Power iteration with two-sided bounds for two bosons and an impurity on a tetrahedron

The bonds ⟨ij⟩ are 1–2, 1–3, 1–4, 2–3, 2–4, 3–4. Two bosons hop with amplitude −t and an impurity with −t′. Two bosons on one site have energy U, and each boson on the impurity's site adds V. Enclose the lowest eigenvalue E₀ for
  (a) t = 3; t′ = 1; U = −2; V = 1
  (b) t = 1; t′ = 1; U = 12; V = 2
  (c) t = 1; t′ = 1; U = 12; V = 3
  (d) t = 1; t′ = 3; U = 2; V = −2

Bounds are rounded outwards (lower ones down, upper ones up). Percentages come from the rounded numbers as printed.

(a) Let ψ depend on the particles' sites, in the order named. No off-diagonal element is positive, so by Perron–Frobenius some ground state is nonnegative and has every symmetry. Up to the site permutations (1 2 3 4) and (1 2), and exchanging the bosons, the amplitudes (with their weights) are ψ₁ on [1,1,1] (4), ψ₂ on [1,1,2] (12), ψ₃ on [1,2,1] (24), ψ₄ on [1,2,3] (24). The weight w counts the configurations that share an amplitude. H is symmetric for the squared norm Σ wψ², and ⟨H⟩ = Σ wψ(Hψ)/Σ wψ². On the amplitudes, H acts as
  (Hψ)₁ = −3ψ₂ − 18ψ₃
  (Hψ)₂ = −ψ₁ − 4ψ₂ − 6ψ₃ − 12ψ₄
  (Hψ)₃ = −3ψ₁ − 3ψ₂ − 6ψ₃ − 8ψ₄
  (Hψ)₄ = −6ψ₂ − 8ψ₃ − 7ψ₄

For any positive ψ, E₀ lies between the least and the greatest ratio Hψ/ψ (Collatz–Wielandt), taken entry by entry. A well-chosen constant minus H amplifies the ground state. Apply −1 − H repeatedly, removing common factors. Each row gives valid bounds, rounded outwards, with the first entry that sets each, and the best are kept:
ψ | Hψ | least ratio | greatest ratio
(1, 1, 1, 1) | (−21, −23, −20, −21) | −23.0000 (ψ₂) | −20.0000 (ψ₃)
(20, 22, 19, 20) | (−408, −462, −400, −424) | −21.2000 (ψ₄) | −20.4000 (ψ₁)
(388, 440, 381, 404) | (−8178, −9282, −8002, −8516) | −21.0955 (ψ₂) | −21.0026 (ψ₃)
The last ψ has ⟨H⟩ = −217442640/10326424 ≤ −21.0569.

Hence −21.0955 ≤ E₀ ≤ −21.0569, a gap of 0.20% of the trial energy's depth below the best unsymmetrized configuration (at −2). Numerically (uncertified) E₀ ≈ −21.0570, so the lower bound has over 99% of the slack.

(b) Now
  (Hψ)₁ = 16ψ₁ − 3ψ₂ − 6ψ₃
  (Hψ)₂ = −ψ₁ + 10ψ₂ − 2ψ₃ − 4ψ₄
  (Hψ)₃ = −ψ₁ − ψ₂ − ψ₃ − 4ψ₄
  (Hψ)₄ = −2ψ₂ − 4ψ₃ − 3ψ₄

Apply 13 − H repeatedly:
ψ | Hψ | least ratio | greatest ratio
(1, 1, 1, 1) | (7, 3, −7, −9) | −9.0000 (ψ₄) | 7.0000 (ψ₁)
(3, 5, 10, 11) | (−27, −17, −62, −83) | −9.0000 (ψ₁) | −3.4000 (ψ₂)
(33, 41, 96, 113) | (−171, −267, −622, −805) | −7.1239 (ψ₄) | −5.1818 (ψ₁)
The last ψ has ⟨H⟩ = (−22572 − 131364 − 1433088 − 2183160)/(4356 + 20172 + 221184 + 306456) ≤ −6.8279.

Hence −7.1239 ≤ E₀ ≤ −6.8279, a gap of 4.3% of the trial energy's depth below the best unsymmetrized configuration (at 0). Numerically E₀ ≈ −6.8409, so the lower bound has 96% of the slack.

(c) Now
  (Hψ)₁ = 18ψ₁ − 3ψ₂ − 6ψ₃
  (Hψ)₂ = −ψ₁ + 10ψ₂ − 2ψ₃ − 4ψ₄
  (Hψ)₃ = −ψ₁ − ψ₂ − 4ψ₄
  (Hψ)₄ = −2ψ₂ − 4ψ₃ − 3ψ₄

Apply 14 − H repeatedly:
ψ | Hψ | least ratio | greatest ratio
(1, 1, 1, 1) | (9, 3, −6, −9) | −9.0000 (ψ₄) | 9.0000 (ψ₁)
(5, 11, 20, 23) | (−63, −27, −108, −171) | −12.6000 (ψ₁) | −2.4545 (ψ₂)
(133, 181, 388, 493) | (−477, −1071, −2286, −3393) | −6.8824 (ψ₄) | −3.5864 (ψ₁)
The last ψ has ⟨H⟩ = −64013184/9910120 ≤ −6.4593.

Hence −6.8824 ≤ E₀ ≤ −6.4593, a gap of 6.6% of the trial energy's depth below the best unsymmetrized configuration (at 0). Numerically E₀ ≈ −6.4889, so the lower bound has 93% of the slack.

(d) Now
  (Hψ)₁ = −2ψ₁ − 9ψ₂ − 6ψ₃
  (Hψ)₂ = −3ψ₁ − 4ψ₂ − 2ψ₃ − 4ψ₄
  (Hψ)₃ = −ψ₁ − ψ₂ − 7ψ₃ − 8ψ₄
  (Hψ)₄ = −2ψ₂ − 8ψ₃ − 5ψ₄

Apply −2 − H repeatedly:
ψ | Hψ | least ratio | greatest ratio
(1, 1, 1, 1) | (−17, −13, −17, −15) | −17.0000 (ψ₁) | −13.0000 (ψ₂)
(15, 11, 15, 13) | (−219, −171, −235, −207) | −15.9231 (ψ₄) | −14.6000 (ψ₁)
(189, 149, 205, 181) | (−2949, −2297, −3221, −2843) | −15.7122 (ψ₃) | −15.4161 (ψ₂)
The last ψ has ⟨H⟩ = −34533792/2204160 ≤ −15.6675.

Hence −15.7122 ≤ E₀ ≤ −15.6675, a gap of 0.33% of the trial energy's depth below the best unsymmetrized configuration (at −2). Numerically E₀ ≈ −15.6685, so the lower bound has 98% of the slack.